Delsarte–Yudin bounds for 38 particles on the sphere S² with the dome-shaped repulsion max(0, 1 − (r/0.8)²)²

N = 38 classical particles lie on the unit sphere in ℝ³, and r is the chord between two. The energy E sums max(0, 1 − (r/0.8)²)² over all 703 pairs, and E₀ is its minimum. Particles may coincide.

Bounds are rounded outwards (lower ones down, upper ones up). Gaps and the slack on the trial come from the printed bounds, and shares of the slack are rounded so that they add up.

Write max(0, 1 − (r/0.8)²)² as f(t), with t = x·y = 1 − r²/2. The zonal polynomials of S² are P₁ = t, P₂ = (3t² − 1)/2, P₃ = (5t³ − 3t)/2, P₄ = (35t⁴ − 30t² + 3)/8, P₅ = (63t⁵ − 70t³ + 15t)/8, … By the addition theorem, each structure factor S_k = 1 + (1/19) Σ_pairs P_k(t) is a sum of squares. For h = Σ c_k P_k,
E = 722 c₀ − 19 h(1) + Σ_pairs (f − h) + 19 Σ_(k≥1) c_k S_k,
so E₀ ≥ 722 c₀ − 19 h(1) if h ≤ f and c₁, c₂, … ≥ 0. Numerically f = 0.0533 + 0.147 P₁ + 0.207 P₂ + 0.221 P₃ + 0.193 P₄ + 0.137 P₅ + 0.0729 P₆ + 0.0181 P₇ − 0.0156 P₈ − 0.0264 P₉ − 0.0201 P₁₀ + … The negative P₈ term rules out h = f.

Linear programs find h, and interval arithmetic proves h ≤ f. The dual optimum (uncertified) gives a particle w partners at each contact point t, and its first negative S_k shows the least degree worth trying next. Up to degree 4 nothing beats h = 0 noticeably.
degree | t (w) with w ≥ 0.01 | f(t) | lower bound | next S_k ≤ −0.002 (k ≤ 30) | seconds
5 | −0.783 (10.2), −0.037 (16.3), 0.717 (10.5) | 0, 0, 0.013 | 2.6 | S₆ = −9.5 | 0.1
7 | −0.886 (5.5), −0.446 (10.7), 0.168 (11.8), 0.721 (8.5), 1 (0.52) | 0, 0, 0, 0.016, 1 | 12.45 | S₈ = −0.032 | 0.1
9 | −0.886 (5.5), −0.446 (10.7), 0.167 (11.8), 0.72 (8.5), 1 (0.52) | 0, 0, 0, 0.016, 1 | 12.45 | S₁₁ = −3.7 | 0.1
12 | −0.896 (5), −0.504 (9), −0.16 (3.7), 0.194 (10.4), 0.72 (8.4), 1 (0.54) | 0, 0, 0, 0, 0.016, 1 | 12.68 | S₁₃ = −2.8 | 0.1
30 | −0.91 (4.1), …, 0.126 (1.1), 0.259 (5.6), 0.718 (8.4), 1 (0.56) | 0, …, 0, 0, 0.014, 1 | 12.88 | – | 0.3

The best of 300 descents puts the particles on 28 sites, to within r = 0.02: 10 sites holding 2 and 18 sites holding 1. Between sites t runs from −0.99 to 0.876. Its S_k start 0.076, 0.065, 0.029, 0.068, 0.14, 0.13, 0.32, 1.8, 6.2, 2.4. Its verified energy gives 12.88 ≤ E₀ ≤ 15.77. Relative to the upper bound, the gap is 84% at degree 5, 21% at 7, 21% at 9, 20% at 12 and 18% at 30.

A short certificate is exactly
h = 0.04349 + 0.1277 P₁ + 0.1895 P₂ + 0.2137 P₃ + 0.1916 P₄ + 0.1377 P₅ + 0.0724 P₆ + 0.0239 P₇,
with h ≤ f proved on 20 subintervals. It has h(1) = 0.99999 against f(1) = 1, so E₀ ≥ 12.39. Its slack on the trial is 3.38. From unrounded values, the S_k supply 43.7% of that, including S₁ (5.5%), S₂ (6.9%), S₃ (3.5%), S₄ (7.3%), S₅ (10.8%), S₆ (5.3%) and S₇ (4.4%). The table shares out the rest, assigning the trial's pairs to the nearest local minimum of f − h.
t | P₁, P₂, P₃, P₄, P₅, P₆, P₇ | f | h | pairs | share of slack
−0.886 | −0.886, 0.677, −0.41, 0.127, 0.125, −0.309, 0.401 | 0 | −0.00003 | 112 | 3.0%
−0.447 | −0.447, −0.2, 0.447, −0.2, −0.197, 0.328, −0.103 | 0 | −0.00010 | 195 | 4.3%
0.167 | 0.167, −0.458, −0.239, 0.274, 0.273, −0.144, −0.279 | 0 | −0.00007 | 229 | 15.4%
0.721 | 0.721, 0.28, −0.144, −0.392, −0.393, −0.193, 0.079 | 0.01642 | 0.01630 | 156 | 31.7%
1 | 1, 1, 1, 1, 1, 1, 1 | 1.00000 | 0.99999 | 11 | 1.9%

The same h gives E₀ ≥ 0.021745N² − 0.499995N for every N.
N | lower | trial's sites × occupancy | upper
36 | 10.18 | 8×2 + 20×1 | 13.45
37 | 11.26 | 9×2 + 19×1 | 14.58
38 | 12.39 | 10×2 + 18×1 | 15.77
39 | 13.57 | 12×2 + 15×1 | 16.93
40 | 14.79 | 14×2 + 12×1 | 18.15

Must particles come close? If all pairs have r ≥ r₀, h ≤ f is only needed there, and degree 30 gives E ≥ 14.30 for r₀ = 0.2, E ≥ 15.05 for r₀ = 0.3 and E ≥ 15.40 for r₀ = 0.4. The upper bound isn't exceeded, so this decides nothing.